A ladder of bounds on the lowest ¹A₁g, ³Eu and ¹Eu levels of Be₄¹⁴⁺ (square, R = 0.8 bohr)

Two electrons move in the continuum around fixed nuclei: Be(1), Be(2), Be(3) and Be(4) go round a square of side R, where R = 0.8. In atomic units Ĥ = h₁ + h₂ + 1/r₁₂, with h = −∇²/2 − 4/r_Be(1) − 4/r_Be(2) − 4/r_Be(3) − 4/r_Be(4). Energies omit the nuclear repulsion, 4·16/0.8 + 2·16/1.1314 ≈ 108.284. The point group is D4h, with Be(1) at (0.57, 0, 0), Be(2) at (0, 0.57, 0), Be(3) at (−0.57, 0, 0) and Be(4) at (0, −0.57, 0). In each of the sectors ¹A₁g (totally symmetric), ³Eu (transforming like x) and ¹Eu, the levels are E₀ ≤ E₁ ≤ …, with each multiplet counted once. Enclose E₀.

Bounds are rounded outwards (lower ones and ρ down, upper ones up). Percentage gaps come from the printed numbers.

The simplest bound unites the centres. With the hydrogen-like g_A = −∇²/2 − 16/r_A, h = (1/4)g_Be(1) + (1/4)g_Be(2) + (1/4)g_Be(3) + (1/4)g_Be(4), so dropping the repulsion and filling each g's shells gives at least −256 for singlets (1s²) and −160 for triplets (1s 2s). The states of h below −8.9 are counted by the eigenvalues above 1 of its Birman–Schwinger kernel. Expanding that in 1540 Sturmians, with a bound on the rest, shows that eigenvalue number 15 is at most 0.972, so there are only 14: 3×a₁g + 3×eu + b₁g + a₂u + b₂g + eg. Gaussian orbitals |i⟩ approximate those, and a₂u + 2×a₁g + b₂g + eg + 2×eu more allow for correlation. Bounds on their residuals prove h ≥ Σ eᵢ|i⟩⟨i| − 8.9(1 − P), where P projects on all 24. These are the main ones used below, with their radius about the centre of charge and their e:

orbital | √⟨r²⟩ | e
1a₁g | 0.559 | −24.315
1eu | 0.648 | −20.987
1b₁g | 0.704 | −18.019
2a₁g | 0.85 | −13.058
2eu | 1.2 | −10.156

¹A₁g has 5·6/2 (a₁g⊗a₁g) + 5·6/2 (eu⊗eu) + 1·2/2 (b₁g⊗b₁g) + 2·3/2 (a₂u⊗a₂u) + 2·3/2 (b₂g⊗b₂g) + 2·3/2 (eg⊗eg) = 40 configurations. ³Eu has 5·5 (a₁g⊗eu) + 5·1 (eu⊗b₁g) + 5·2 (eu⊗b₂g) + 2·2 (a₂u⊗eg) = 44 configurations. ¹Eu has 5·5 (a₁g⊗eu) + 5·1 (eu⊗b₁g) + 5·2 (eu⊗b₂g) + 2·2 (a₂u⊗eg) = 44 configurations. Without repulsion a configuration has its bare energy, the sum of its e. A state with an electron outside P is only known to lie above −24.315 − 8.9 = −33.215, a ceiling on every bound from these orbitals. Bazley's projection restores part of the repulsion: by Cauchy–Schwarz, 1/r₁₂ is at least the operator that is (Q r₁₂ Q)⁻¹ on a set Q of configurations and 0 elsewhere, so that replacement lowers every level.

Alone in Q, a configuration is lifted by 1/⟨r₁₂⟩, which is less than its true ⟨1/r₁₂⟩, while the others stay at their bare energies. The lowest few are:

sector | configuration | bare | ⟨r₁₂⟩ | bare + 1/⟨r₁₂⟩ | ⟨1/r₁₂⟩
¹A₁g | (1a₁g)² | −24.315 − 24.315 = −48.630 | 0.7288 | −47.26 | 1.77
¹A₁g | (1eu)² | −20.987 − 20.987 = −41.974 | 0.8092 | −40.74 | 1.92
¹A₁g | 1a₁g 2a₁g | −24.315 − 13.058 = −37.373 | 0.9007 | −36.26 | 1.61
¹A₁g | (1b₁g)² | −18.019 − 18.019 = −36.038 | 0.9101 | −34.94 | 1.58
³Eu | 1a₁g 1eu | −24.315 − 20.987 = −45.302 | 0.9526 | −44.25 | 1.17
³Eu | 1eu 1b₁g | −20.987 − 18.019 = −39.006 | 1.039 | −38.04 | 1.08
³Eu | 1a₁g 2eu | −24.315 − 10.156 = −34.471 | 1.260 | −33.68 | 0.936
³Eu | 1eu 2a₁g | −20.987 − 13.058 = −34.045 | 1.023 | −33.07 | 1.22
¹Eu | 1a₁g 1eu | −24.315 − 20.987 = −45.302 | 0.6278 | −43.71 | 2.12
¹Eu | 1eu 1b₁g | −20.987 − 18.019 = −39.006 | 0.7178 | −37.61 | 2.05
¹Eu | 1a₁g 2eu | −24.315 − 10.156 = −34.471 | 1.253 | −33.67 | 1.03
¹Eu | 1eu 2a₁g | −20.987 − 13.058 = −34.045 | 0.9264 | −32.97 | 1.43

With Q made of all configurations of the lowest orbitals (19 s in all), each sector's first two levels are bounded as follows:

orbitals | size of Q in ¹A₁g | E₀ ≥ | E₁ ≥ | size of Q in ³Eu | E₀ ≥ | E₁ ≥ | size of Q in ¹Eu | E₀ ≥ | E₁ ≥
1 | 1 | −47.258 | −41.974 | 0 | −45.302 | −39.006 | 0 | −45.302 | −39.006
3 | 2 | −47.152 | −40.589 | 1 | −44.253 | −39.006 | 1 | −43.710 | −39.006
4 | 3 | −47.137 | −40.487 | 2 | −44.237 | −38.024 | 2 | −43.607 | −37.460
5 | 4 | −47.129 | −40.485 | 2 | −44.237 | −38.024 | 2 | −43.607 | −37.460
7 | 7 | −47.087 | −40.442 | 4 | −44.199 | −38.016 | 4 | −43.591 | −37.437
14 | 16 | −47.070 | −40.394 | 16 | −44.185 | −37.986 | 16 | −43.532 | −37.366
17 | 24 | −47.045 | −40.366 | 23 | −44.173 | −37.982 | 23 | −43.519 | −37.350
24 | 40 | −47.022 | −40.309 | 44 | −44.159 | −37.963 | 44 | −43.457 | −37.281

For a normalized ψ of K symmetrized correlated Gaussians, λ = ⟨Ĥ⟩ is an upper bound and r = (Ĥ − λ)ψ is the residual. If λ < ρ ≤ E₁, then (Ĥ − E₀)(Ĥ − ρ) ≥ 0, which gives Temple's E₀ ≥ λ − ‖r‖²/(ρ − λ). Even with half its kinetic energy, h is certified to stay above −35. So with T the electrons' kinetic energy and any s > 0, Ĥ + c ≥ (T + s)/2 for c = 70 + s/2. Dividing the product by Ĥ + c discounts the residual's short wavelengths, and gives the weighted bound E₀ ≥ λ − μ(ρ + c)/(ρ − λ) for a certified μ ≥ 2⟨r|(T + s)⁻¹|r⟩. Both norms are rounded up far enough to cover the rounding of λ.

¹A₁g has ρ = −40.31, s = 10 and c = 75:

K | λ | ‖r‖² | μ | Temple's bound | weighted bound | seconds
2 | −46.552 | 98.6 | 0.662 | −62.4 | −50.232 | 0.2
4 | −46.790 | 71.2 | 0.300 | −57.8 | −48.397 | 0.5
8 | −46.912 | 43.5 | 0.0977 | −53.51 | −47.426 | 1.2
16 | −46.9472 | 25.3 | 0.0170 | −50.76 | −47.0361 | 2.7
32 | −46.9530 | 11.2 | 0.00199 | −48.64 | −46.9634 | 7.3
64 | −46.953726 | 4.16 | 0.000166 | −47.580 | −46.954593 | 23
128 | −46.9537775 | 1.56 | 1.61×10⁻⁵ | −47.189 | −46.9538616 | 84

In the last row ρ − λ = 6.6437775, so the weighted bound subtracts 1.61×10⁻⁵·34.69/6.6437775 ≤ 0.0000841.

³Eu has ρ = −37.97, s = 10 and c = 75:

K | λ | ‖r‖² | μ | Temple's bound | weighted bound | seconds
2 | −43.277 | 141 | 1.35 | −69.9 | −52.697 | 0.2
4 | −43.843 | 111 | 0.574 | −62.8 | −47.463 | 0.4
8 | −44.064 | 61.6 | 0.161 | −54.2 | −45.043 | 0.8
16 | −44.124 | 39.3 | 0.0389 | −50.52 | −44.359 | 1.9
32 | −44.1395 | 20.5 | 0.00633 | −47.47 | −44.1775 | 4.8
64 | −44.14173 | 8.47 | 0.000713 | −45.52 | −44.14601 | 15
128 | −44.141974 | 3.29 | 7.61×10⁻⁵ | −44.676 | −44.142431 | 53

In the last row ρ − λ = 6.171974, so the weighted bound subtracts 7.61×10⁻⁵·37.03/6.171974 ≤ 0.000457.

¹Eu has ρ = −37.29, s = 10 and c = 75:

K | λ | ‖r‖² | μ | Temple's bound | weighted bound | seconds
2 | −42.351 | 136 | 1.49 | −69.3 | −53.454 | 0.2
4 | −43.008 | 115 | 0.600 | −63.2 | −46.965 | 0.3
8 | −43.219 | 62.2 | 0.184 | −53.8 | −44.390 | 0.8
16 | −43.289 | 47.2 | 0.0496 | −51.16 | −43.601 | 1.9
32 | −43.3087 | 20.6 | 0.00819 | −46.74 | −43.3601 | 4.3
64 | −43.31170 | 9.97 | 0.00112 | −44.97 | −43.31872 | 13
128 | −43.312096 | 3.82 | 0.000137 | −43.947 | −43.312954 | 47

In the last row ρ − λ = 6.022096, so the weighted bound subtracts 0.000137·37.71/6.022096 ≤ 0.000858.

Here are the lower bounds together. In brackets is each one's gap to the best upper bound, relative to the ionization energy (the ion's ground energy, from a separate trial function, less this level's upper bound: −24.313 + 46.953 = 22.640 for ¹A₁g, −24.313 + 44.141 = 19.828 for ³Eu, −24.313 + 43.312 = 18.999 for ¹Eu).

method | ¹A₁g | ³Eu | ¹Eu
united centres | −256 (923%) | −160 (584%) | −256 (1119%)
bare | −48.630 (7.4%) | −45.302 (5.9%) | −45.302 (10%)
Bazley, one configuration | −47.258 (1.3%) | −44.253 (0.56%) | −43.710 (2.1%)
Bazley, 24 orbitals | −47.022 (0.30%) | −44.159 (0.086%) | −43.457 (0.76%)
Temple | −47.189 (1.0%) | −44.676 (2.7%) | −43.947 (3.3%)
weighted | −46.9538616 (0.00037%) | −44.142431 (0.0023%) | −43.312954 (0.0045%)
E₀ ∈ | [−46.9538616, −46.9537775] | [−44.142431, −44.141974] | [−43.312954, −43.312096]

³Eu − ¹A₁g is in [2.8113465, 2.8118876], and the first row whose bound on ³Eu proves that order is "bare". ¹Eu − ¹A₁g is in [3.6408235, 3.6417656], and the first row whose bound on ¹Eu proves that order is "bare". Adding at least 108.284 for the centres puts ¹A₁g above 61.330, at least 77.330 above separated ground-state Be³⁺ + Be³⁺ + Be⁴⁺ + Be⁴⁺ (−8 − 8 = −16). Adding at least 108.284 for the centres puts ³Eu above 64.141, at least 80.141 above separated ground-state Be³⁺ + Be³⁺ + Be⁴⁺ + Be⁴⁺. The lowest triplet is ³Eu, as the same methods give ³B₁g ≥ −41.103, ³A₂g ≥ −40.738, ³A₂u ≥ −37.839 and at least −36.210 in every other sector. The last trial functions have these means, which are not bounds (Σ runs over the electrons, and equivalent centres are averaged):

state | kinetic energy | r₁₂ | 1/r₁₂ | Σ1/r_Be(1)
¹A₁g | 12.494 | 0.787 | 1.585 | 3.815
³Eu | 16.720 | 0.974 | 1.141 | 3.875
¹Eu | 16.349 | 0.691 | 1.863 | 3.845